Sums of squares for a spin-½ chain with XIZ, ZIX, XZ and ZX terms

Each site n ∈ ℤ has a spin ½, with Pauli matrices Xₙ, Yₙ, Zₙ, and

H = Σₙ [XₙZₙ₊₂ + ZₙXₙ₊₂ − 0.5 (XₙZₙ₊₁ + ZₙXₙ₊₁)].

Bound the ground-state energy per site, e, by writing H as a constant plus squares.

Bounds are rounded outwards (lower ones down, upper ones up), but values after ≈ are rounded to the nearest. Gaps come from the printed numbers.

Term by term, e ≥ −3. Anticommuting terms do better, with a term shared among its translates where that helps: (Z₁X₃ − 0.25X₁Z₂ − 0.25X₂Z₃)² = 1.125 and (X₁Z₃ − 0.25Z₁X₂ − 0.25Z₂X₃)² = 1.125, so e ≥ −√1.125 − √1.125 ≥ −2.122.

A square A†A has a nonnegative mean, and a Pauli string's lies in [−1, 1]. Write ≃ for equality once summed over translates.
A = 6 − 2iY₂ − 3Z₂X₃ + 2Z₁X₃ + 4Z₃X₅ has A†A = 69 − 12Z₁Z₂ + 12X₂X₃ − 36Z₂X₃ + 24Z₁X₃ + 48Z₃X₅ ≃ 69 + 12X₁X₂ − 36Z₁X₂ − 12Z₁Z₂ + 72Z₁X₃.
B = 6 + 2iY₂ − 3X₂Z₃ + 2X₁Z₃ + 4X₃Z₅ has B†B = 69 − 12X₁X₂ − 36X₂Z₃ + 12Z₂Z₃ + 24X₁Z₃ + 48X₃Z₅ ≃ 69 − 12X₁X₂ − 36X₁Z₂ + 12Z₁Z₂ + 72X₁Z₃.
The summand of H is then ≃ (1/72) A†A + (1/72) B†B − 23/12, so e ≥ −23/12 ≈ −1.9167.

A better choice:
C = 7 − X₂Z₃ − Z₂X₃ − X₃Z₄ − Z₃X₄ + 2X₁Z₃ + 2Z₁X₃ + 2X₃Z₅ + 2Z₃X₅ has C†C ≃ 69 − 8X₁X₂ − 28X₁Z₂ + 4Y₁Y₂ − 28Z₁X₂ − 8Z₁Z₂ + 2X₁X₃ + 56X₁Z₃ + 16Y₁Y₃ + 56Z₁X₃ + 2Z₁Z₃ − 8X₁X₄ − 8Z₁Z₄ + 8X₁X₅ + 8Z₁Z₅.
D = 2X₂Z₃ + 2Z₂X₃ + 4X₃Z₄ + 4Z₃X₄ + 7X₁Z₃ + 9Y₁Y₃ + 7Z₁X₃ has D†D = 219 + 28X₁X₂ + 28Z₁Z₂ + 8Y₂Y₃ + 32Y₃Y₄ + 126X₁Z₃ + 98Y₁Y₃ + 126Z₁X₃ + 16X₂X₄ + 16Z₂Z₄ + 56X₁X₄ + 56Z₁Z₄ ≃ 219 + 28X₁X₂ + 40Y₁Y₂ + 28Z₁Z₂ + 16X₁X₃ + 126X₁Z₃ + 98Y₁Y₃ + 126Z₁X₃ + 16Z₁Z₃ + 56X₁X₄ + 56Z₁Z₄.
E = 6Y₁ + 5Y₂ − 6Y₃ + 6iX₂Z₃ − 6iZ₂X₃ − iX₃Z₄ + iZ₃X₄ − 6iX₁Z₃ + 6iZ₁X₃ − 8iX₃Z₅ + 8iZ₃X₅ has E†E ≃ 371 + 88X₁X₂ − 74Y₁Y₂ + 88Z₁Z₂ − 36X₁X₃ − 272Y₁Y₃ − 36Z₁Z₃ + 84X₁X₄ + 84Z₁Z₄ − 96X₁X₅ − 96Z₁Z₅.
The summand of H is then ≃ 0.0165 C†C + 0.00059 D†D + 0.00118 E†E − 1.70549 + 0.01164 X₁X₂ − 0.038 X₁Z₂ − 0.00228 Y₁Y₂ − 0.038 Z₁X₂ + 0.01164 Z₁Z₂ + 0.00004 X₁X₃ + 0.00166 X₁Z₃ − 0.00086 Y₁Y₃ + 0.00166 Z₁X₃ + 0.00004 Z₁Z₃ − 0.00016 X₁X₄ − 0.00016 Z₁Z₄ − 0.01872 X₁X₅ − 0.01872 Z₁Z₅, so e ≥ −1.84907, after subtracting the sizes of the leftover strings.

Matrix-product states of bond dimension χ give e ≤ −1.577 (χ = 2), −1.641 (χ = 4) and −1.642 (χ = 8 to 32). From its unrounded means, the best has ⟨C†C⟩ = 3.63, ⟨D†D⟩ = 34 and ⟨E†E⟩ = 40. With their weights these contribute 0.060 + 0.020 + 0.047 = 0.127 to its excess of about 0.207 over −1.84907, and the leftover strings the rest. The best product state found has −1.500, which puts the correlation energy at about 0.142. Gaps to −1.642 below are fractions of that.

A semidefinite program finds the best squares built from all strings, of limited length, in a window of sites, with leftover terms of H bounded by their size:

most factors | most sites spanned | window | strings | e ≥ | gap | time
1 | 1 | 4 | 13 | −2.532 | 627% | 0.02 s
1 | 1 | 12 | 37 | −2.532 | 627% | 0.03 s
2 | 2 | 4 | 40 | −2.122 | 338% | 0.02 s
2 | 2 | 10 | 112 | −2.083 | 311% | 0.1 s
2 | 3 | 6 | 100 | −1.721 | 56% | 0.1 s
3 | 3 | 4 | 112 | −2.122 | 338% | 0.07 s
3 | 3 | 6 | 208 | −1.696 | 38% | 0.6 s
2 | 3 | 10 | 184 | −1.690 | 34% | 0.9 s
3 | 3 | 8 | 304 | −1.678 | 25% | 4 s
3 | 4 | 6 | 397 | −1.678 | 25% | 4 s

So −1.678 ≤ e ≤ −1.642. The lower bound comes from the row (3, 3, 8), by a separate certificate that is not printed.

uncertified mean | best row's optimum | trial state
XₙZₙ₊₂ | −0.626 | −0.590
ZₙXₙ₊₂ | −0.626 | −0.590
XₙZₙ₊₁ | 0.424 | 0.462
ZₙXₙ₊₁ | 0.424 | 0.462
XₙXₙ₊₁ | −0.371 | −0.407
YₙYₙ₊₁ | 0.085 | 0.077
ZₙZₙ₊₁ | −0.371 | −0.407
XₙXₙ₊₂ | 0.259 | 0.332
YₙYₙ₊₂ | 0.309 | 0.237